A spin glass with local fields on the Shastry–Sutherland lattice, repeating every 16 sites

The infinite Shastry–Sutherland lattice has sites (1,−2), (−2,−1), (2,1), (−1,2), repeated with periods (6,0) and (0,6), with metric R² = x² + y². Spins σ = ±1 have H = −Σ J σσ′ − Σ η σ, with bonds on the pairs at R² = 8 and those at 10. The couplings have periods (12,0) and (0,12). A cell's sites are a (1,−2), b (7,−2), c (−2,−1), d (4,−1), e (2,1), f (8,1), g (−1,2), h (5,2), i (1,4), j (7,4), k (−2,5), l (4,5), m (2,7), n (8,7), o (−1,8), p (5,8). Two letters name a bond, which may cross into the next cell. Unless listed, J = 1 and η = 0.

Sample 1: J = −1 on ad, ae, bf, cf, ik, im; η = 1 on d, e, f, k; η = −2 on g, m; η = 2 on b, h, j, p.
Sample 2: J = −1 on ae, cg, dp, jk, jl; η = −1 on a, e; η = −2 on k; η = 2 on h, n.
Sample 3: J = −1 on ae, fg, gk, kn, lp; η = −1 on c; η = 1 on e; η = −2 on a, d, j; η = 2 on b, l, m.
Sample 4: J = −1 on bd, gk, mp; η = −1 on b, j; η = 2 on g.

Bound each sample's ground-state energy per cell, E₀, over all configurations of the infinite lattice.

Per cell, E = −S + 2W, where S is the sum of the strengths |J| and |η|, and W is that sum over the broken (positive) terms. A loop with a negative product of J, or a path [a…b] with a negative product of J and its two end fields, must break one of these terms. If such loops and paths are weighted so that those through each term add to at most its strength, their total weight is at most W. Those tried here repeat no letter, paths have at most 6 terms, and loops must close in the infinite lattice.

Sample 1 has S = 56. Its shortest candidates have 3 terms ([bf], [eg], [fg], [gk], [mp], cfg, gik, ilm), and the best weights give W ≥ 6. Breaking cf, eg, gk, il, mp, f in every cell (a single letter is a field) would pay for these, but gives bcgf no break. Allowing up to 4, 5 terms (35, 147 candidates) gives 17/2, 10.
The certificate puts weight 1 on ilm, [bf], [mp], acge, [gfj], bcfhd, [bnom], [daok], [eikj], [gknp]. So E₀ ≥ −56 + 2·10 = −36.
Setting σ = +1 on the whole cell breaks ad, ae, bf, cf, ik, im, g, m, so W = 10 and E₀ = −36. The shortest loops and paths proved 60% of W. A ground state can break terms with spare strength only at zero density, and here these are am, bp, co, de, dp, eh, gi, hj, hl, jl, jn, lp, h.

Sample 2 has S = 48. Its shortest candidates have 3 terms ([ae], [eh], [kn], ade, bdp, cfg, hjl, jkn), and the best weights give W ≥ 6. Breaking ae, bd, cf, eh, hj, kn in every cell would pay for these, but gives adpm no break. Allowing up to 4, 5, 6 terms (20, 60, 187 candidates) gives 7, 17/2, 9.
The certificate puts weight 1 on ade, bdp, hjl, jkn, [eh], bcgf, [kon], [acfh], [kilpn]. So E₀ ≥ −48 + 2·9 = −30.
Setting σ = +1 on the whole cell breaks ae, cg, dp, jk, jl, a, e, k, so W = 9 and E₀ = −30. The shortest loops and paths proved 67% of W. Strength is spare on am, ao, bn, co, dh, eg, ei, fj, gi, gk, im, lm, mo, mp.

Sample 3 has S = 54. Its shortest candidates have 3 terms ([am], [bc], [bd], [de], [jl], ade, cfg, gik, jkn, kno, lmp), and the best weights give W ≥ 9. Breaking am, bc, bd, cf, de, gi, jl, kn, lm in every cell would pay for these, but gives adhe no break. Allowing up to 4 terms (40 candidates) gives 12.
The certificate puts weight 1 on cfg, gik, kno, lmp, [am], [bc], [bd], [de], [jl], adhe, [aom], [jhl]. So E₀ ≥ −54 + 2·12 = −30.
Setting σ = +1 on the whole cell breaks ae, fg, gk, kn, lp, a, c, d, j, so W = 12 and E₀ = −30. The shortest loops and paths proved 75% of W. Strength is spare on ac, bf, bn, bp, co, dp, eg, ei, fh, fj, il, im, jk, jn, np.

Sample 4 has S = 44. Its shortest candidates have 3 terms (bdp, gik, lmp), and the best weights give W ≥ 3. Breaking bd, gi, lm in every cell would pay for these, but gives adpm no break. Allowing up to 4 terms (12 candidates) gives 5.
The certificate puts weight 1 on bdp, gik, lmp, [bcg], [gfj]. So E₀ ≥ −44 + 2·5 = −34.
Setting σ = +1 on the whole cell breaks bd, gk, mp, b, j, so W = 5 and E₀ = −34. The shortest loops and paths proved 60% of W.

All this took 0.2 s, with the cell's loops and paths already listed.